Is there a gap in a weighted Fredkin chain?

Each site of an infinite chain has the states |u⟩, |d⟩, and H = Σhᵢ, where hᵢ acts on 3 consecutive sites as P₁ + 2P₂, with orthogonal projectors on
P₁: |udu⟩ − 3|uud⟩
P₂: |dud⟩ − 3|udd⟩
Bound Δ, the infimum of the positive spectrum over all finite defects and domain walls between zero-energy states.

All bounds are rounded outwards (lower ones down, upper ones up). The percentage width comes from the printed bounds, as does the percentage after “at least”, which is rounded down.

The moves conserve the count N(d). Up to period 3, the repeating patterns on which no term acts are u and d.

Upper bounds. H maps a finite defect in such patterns only to other shapes and positions of it, and any positive level among these is at least Δ (z is the Bloch phase per step, tried at ±1). A search of hundreds of defects for low levels gave these examples:
- …ddd u ddd… only hops, in steps of 1. On it 5H = 10 − 3z − 3z⁻¹. At z = 1 this is 4/5.
- …uuu d uuu… only hops, in steps of 1. On it 10H = 10 − 3z − 3z⁻¹. At z = 1 this is 2/5.

On 4 sites, h₁+h₂ splits the strings on which it acts into connected classes:
uuud uudu uduu: [[9,−3,0], [−3,10,−3], [0,−3,1]]/10, eigenvalues 0, 7/10, 13/10
uudd udud: [[27,−9], [−9,3]]/10, eigenvalues 0, 3
uddu duud dudu: [[18,0,−6], [0,9,−3], [−6,−3,3]]/10, characteristic polynomial x(50x² − 150x + 99), eigenvalues 0, (15 − 3√3)/10, (15 + 3√3)/10
uddd dudd ddud: [[9,−3,0], [−3,10,−3], [0,−3,1]]/5, eigenvalues 0, 7/5, 13/5

On 5 sites, h₁+h₂+h₃ has these classes:
uuuud uuudu uuduu uduuu: [[9,−3,0,0], [−3,10,−3,0], [0,−3,10,−3], [0,0,−3,1]]/10, characteristic polynomial x(x − 1)(50x² − 100x + 41), eigenvalues 0, (10 − 3√2)/10, 1, (10 + 3√2)/10
uuudd uudud uuddu uduud ududu: [[27,−9,0,0,0], [−9,12,0,−3,0], [0,0,27,0,−9], [0,−3,0,10,−3], [0,0,−9,−3,4]]/10, eigenvalues 0, 0.632, 1.22, 3.01, 3.13
uuddd ududd uddud duudd dudud: [[27,−9,0,0,0], [−9,21,−6,0,0], [0,−6,20,0,−6], [0,0,0,27,−9], [0,0,−6,−9,5]]/10, eigenvalues 0, 1.22, 2.27, 3.05, 3.46
udduu duuud duudu duduu: [[18,0,0,−6], [0,9,−3,0], [0,−3,10,−3], [−6,0,−3,3]]/10, characteristic polynomial x(100x³ − 400x² + 489x − 180), eigenvalues 0, 0.692, 1.29, 2.02
udddu duddu dduud ddudu: [[18,−6,0,0], [−6,20,0,−6], [0,0,9,−3], [0,−6,−3,3]]/10, characteristic polynomial x(50x³ − 250x² + 381x − 180), eigenvalues 0, 0.971, 1.42, 2.61
udddd duddd ddudd dddud: [[9,−3,0,0], [−3,10,−3,0], [0,−3,10,−3], [0,0,−3,1]]/5, characteristic polynomial x(x − 2)(25x² − 100x + 82), eigenvalues 0, (10 − 3√2)/5, 2, (10 + 3√2)/5

A short certificate, checked exactly, is M = 0.42{h₁,h₂} + 0.58{h₂,h₃} + {h₁,h₃} + ΣᵢΣ_P aᵢ(P) g(P) Pᵢ ≥ 0, where h = Σg(P) P:
projector | g | a₁, a₂, a₃ | g − Σa
P₁ | 1 | 0.4, 0.13, 0.34 | 0.13
P₂ | 2 | 0.5, 0.25, 1.12 | 0.13
The anticommutators have total weight 1 at each distance up to 2, as in H², and farther terms commute and have products ≥ 0. So the translates of M add up to at most H² − 0.13H, and Δ ≥ 0.13.

Lower bounds. Let εₘ be the least nonzero level of m consecutive terms with open ends. Terms more than 2 apart commute, so their products are ≥ 0, and ‖h‖ ≤ 2. Squaring the block and adding its translates, as Knabe did, then gives Δ ≥ (mεₘ − 2² × 2)/(m − 2), which no length below makes positive. More flexibly, a semidefinite program makes Σᵢⱼhᵢhⱼ/(m − |i − j|) − γΣhᵢ/m + Y⊗1 − 1⊗Y ≥ 0 on the block, where Y acts on the excited states of m − 1 terms, within each class of strings that they connect. Over all translates Y cancels and only distant products are missing, so H² ≥ γH and Δ ≥ γ.
m | largest matrix | εₘ ≥ | in the class of | unknowns in Y | γ | seconds
3 | 5 | 0.5757 | uuuud | 10 | 0.218 | 0.03
4 | 9 | 0.5145 | uuuuud | 44 | 0.335 | 0.05
5 | 14 | 0.4803 | uuuuuud | 168 | 0.340 | 0.09
6 | 28 | 0.4594 | uuuuuuud | 636 | 0.344 | 0.3
7 | 48 | 0.4452 | uuuuudddd | 2322 | 0.344 | 3
8 | 90 | 0.4282 | uuuuuudddd | 8564 | 0.344 | 113
9 | 165 | 0.4143 | uuuuuuddddd | – | not run | 0.2

What mattered at m = 6. Each version of that inequality is limited by a worst block state (uncertified), whose products at distance 0, 1, … add up to about the best γ, in units of its energy. With Y = 0 it has 23, 1, 45, 4, 22, 5% of its energy on successive terms, whereas Y forces equal shares.
version | % of its energy in the leading parts of h | products by distance | γ
Y = 0 | P₁: 97, P₂: 3 | 1.026, −0.110, −0.698, 0.004, 0.004, ≈0 | 0.226
no products beyond distance 2 | P₁: 95, P₂: 5 | 1.047, −0.045, −0.684 | 0.318
full | P₁: 97, P₂: 3 | 1.028, −0.036, −0.659, 0.007, 0.004, 0.0001 | 0.344

So 0.344 ≤ Δ ≤ 2/5, a width of 14% of the upper bound. The level ε₉ exceeds Δ by at least 3.5%.